Delsarte–Yudin and Cohn–Woo three-point bounds for 38 particles on the sphere S⁴ with the Riesz repulsion 1/r⁵

N = 38 classical particles lie on the unit sphere in ℝ⁵, and r is the chord between two. The energy E sums 1/r⁵ over all 703 pairs, and E₀ is its minimum.

Bounds are rounded outwards (lower ones down, upper ones up). The percentages that pairs and triples leave or close come from the printed bounds.

With t = x·y = 1 − r²/2, a pair has f(t) = 1/(2 − 2t)^(5/2). The zonal polynomials of S⁴ are P₁ = t, P₂ = (5t² − 1)/4, P₃ = (7t³ − 3t)/4, P₄ = (21t⁴ − 14t² + 1)/8, P₅ = (33t⁵ − 30t³ + 5t)/8, P₆ = (429t⁶ − 495t⁴ + 135t² − 5)/64, … By the addition theorem, each structure factor S_k = 1 + (1/19) Σ_pairs P_k(t) is a sum of squares. For h = Σ c_k P_k,
E = 722 c₀ − 19 h(1) + Σ_pairs (f − h) + 19 Σ_(k≥1) c_k S_k,
so E₀ ≥ 722 c₀ − 19 h(1) if h ≤ f and c₁, c₂, … ≥ 0.

Where should h touch f? The uniform moments are ⟨t^j⟩ = 0, 1/5, 0, 3/35, 0, 1/21, … If S₁ to S_m vanished, a particle's 37 partners would have Σ t^j = 38⟨t^j⟩ − 1 = −1, 33/5, −1, 79/35, −1, 17/21, … up to j = m. Rule m, the Gauss or Radau quadrature for these sums, puts w partners at each root t of a polynomial. As f's derivatives are nonnegative, its Hermite interpolant there is an h ≤ f. Each has c_k ≥ 0, and proves E₀ ≥ 19 Σ w f. The last column is the rule's own 1 + Σ w P_(m+1)(t), which no real configuration can make negative. All entries are calculated from the unrounded t and w.
m | polynomial | t (w) | f(t) | lower bound | S_(m+1)
1 | 37t + 1 | −1/37 (37) | 0.1654 | 116 | −8.2
2 | (t + 1)(45t − 7) | −1 (5.85), 0.156 (31.15) | 0.03125, 0.2698 | 163 | −8.3
3 | 40t² + 5t − 7 | −0.485 (16.95), 0.360 (20.05) | 0.06573, 0.5405 | 227.0 | −2.6
4 | (t + 1)(49t² − 4t − 7) | −1 (1.49), −0.339 (19.02), 0.421 (16.49) | 0.03125, 0.08515, 0.6929 | 248.7 | −1.5
5 | 63t³ + 35t² − 17t − 5 | −0.772 (4.56), −0.230 (17.68), 0.447 (14.76) | 0.04230, 0.1053, 0.7759 | 256.64 | 1.8
At m = 6, the rule has a root outside (−1, 1). Rule 5 has S₇ = 3.4, S₈ = −0.13, S₉ = −0.47, S₁₀ = 1.6, S₁₁ = 1.1. Imposing S_k ≥ 0 up to k = 20 gives 257.26.

For an explicit h of degree 5, round the nodes to −0.75, −0.75, −0.25, −0.25, 0.45, 0.45 (doubled where h is tangent). Calculated unrounded and shown to 5 decimals, f's divided differences are
order 0: 0.04363, 0.04363, 0.10119, 0.10119, 0.78799, 0.78799
order 1: 0.06233, 0.11512, 0.20239, 0.98113, 3.58175
order 2: 0.10556, 0.17454, 1.1125, 3.71517
order 3: 0.13795, 0.78163, 3.71811
order 4: 0.5364, 2.44707
order 5: 1.59222
h = 0.04363 + 0.06233(t + 0.75) + 0.10556(t + 0.75)² + 0.13795(t + 0.75)²(t + 0.25) + 0.5364(t + 0.75)²(t + 0.25)² + 1.59222(t + 0.75)²(t + 0.25)²(t − 0.45)
= 0.16283 + 0.33845t + 0.69642t² + 1.96706t³ + 3.00434t⁴ + 1.59222t⁵
= 0.55963 + 1.56057 P₁ + 2.15945 P₂ + 1.95116 P₃ + 1.14451 P₄ + 0.38599 P₅.
Here f − h = (t + 0.75)²(t + 0.25)²(t − 0.45)² f⁽⁶⁾(ξ)/720 ≥ 0, h(1) = 7.7613 and E₀ ≥ 256.5.

Could real particles follow rule 5? Call its shells A, B, C. The polynomials ℓ_a = Σ ℓ_ak P_k that are 1 on shell a and 0 on the others are 0.1472 − 0.3278 P₁ + 1.212 P₂, 0.3948 − 0.8874 P₁ − 2.182 P₂, 0.458 + 1.2152 P₁ + 0.97 P₂. Sums of their products would be uniform averages, so a pair in shell c, at t, would carry 38 Σ ℓ_ak ℓ_bk P_k(t)/n_k − ℓ_a(1)δ_bc − ℓ_b(1)δ_ac triangles with the other sides a and b, where n_k = 1, 5, 14 counts harmonics. The table uses the unrounded t and ℓ, and takes each triangle on one of its sides.
ab on c | Gram determinant | count
AA on A | −1.708 | 0.103
AB on A | −0.519 | −0.375
AC on A | 0.141 | 3.835
BB on A | 0.216 | 7.698
BC on A | 0.31 | 10.353
CC on A | −0.303 | 0.572
BB on B | 0.817 | 7.519
BC on B | 0.742 | 7.17
CC on B | 0.456 | 4.918
CC on C | 0.58 | 7.694
The count is negative for AB on A. The count is positive, although a negative determinant forbids the triangle, for AA on A and CC on A.

For three distinct particles x, y, z let u = x·y, v = x·z, p = y·z − uv and q = (1 − u²)(1 − v²). The zonal polynomials of the azimuths about x become Q₀ = 1, Q₁ = p, Q₂ = (4p² − q)/3, Q₃ = 2p³ − pq, Q₄ = (16p⁴ − 12p²q + q²)/5, Q₅ = (16p⁵ − 16p³q + 3pq²)/3, … Averaged over triples, M_k[i, j] = 36⟨u^i v^j Q_k⟩ + ⟨u^(i+j) (1 − u²)^k⟩ is positive semidefinite, by the same addition theorem, and the Gram determinant requires q ≥ p². A semidefinite program adds this up to total degree D, and interval arithmetic verifies its bound.
D | moments | nearest shells t (w) with w > 0.06, uncertified | lower bound | seconds
10 | 66 | −0.84 (2.5), −0.5 (5.7), −0.17 (14.3), 0.45 (13.3), 0.5 (1.1) | 257.86 | 0.8
12 | 101 | …, −0.53 (4.5), −0.2 (14.4), 0.04 (1.2), 0.44 (12.8), 0.51 (1.5) | 258.75 | 1.0
14 | 146 | …, −0.62 (3.4), −0.35 (6.3), −0.14 (10.9), 0.25 (1.2), 0.46 (13.4) | 259.33 | 12
16 | 203 | …, −0.47 (5.7), −0.22 (8.3), −0.07 (5.8), 0.38 (2.7), 0.47 (11.5) | 259.92 | 33

The best of 1000 numerical descents has, numerically, 10 kinds of site, with t from −0.997 to 0.562. Its verified energy gives 259.92 ≤ E₀ ≤ 263.80. Pairs alone leave 2.5% of the upper bound. Triples close 9.2% of that at D = 10, 22.8% at D = 12, 31.7% at D = 14 and 40.7% at D = 16, leaving 1.5%.

At D = 14 the gain over pairs (uncertified) falls to 81% without M₀, 26% without M₁, 52% without M₂, 70% without M₃, 94% without M₄ and 94% without M₅. It stays above 95% without q ≥ p². These tests don't cover the other constraints. At D = 16, S₁ to S₉ are 0, 0.0023, 0, 0.0066, 0.081, 2.2, 2.3, 0.70, 0.11 in the relaxed optimum (where 0 means under 10⁻⁴) and 2.5×10⁻⁵, 0.0048, 0.0079, 0.015, 0.13, 2.4, 1.7, 0.86, 0.35 in the trial. On the trial, the certificate's slack comes from penalized triangles (27%), M₄ (18%), M₂ (14%), M₅ (13%), M₃ (13%), M₁ (8%) and smaller terms (7%). No pair's slack can exceed the gap, so interval bounds on it show that a ground state has every r ≥ 0.51.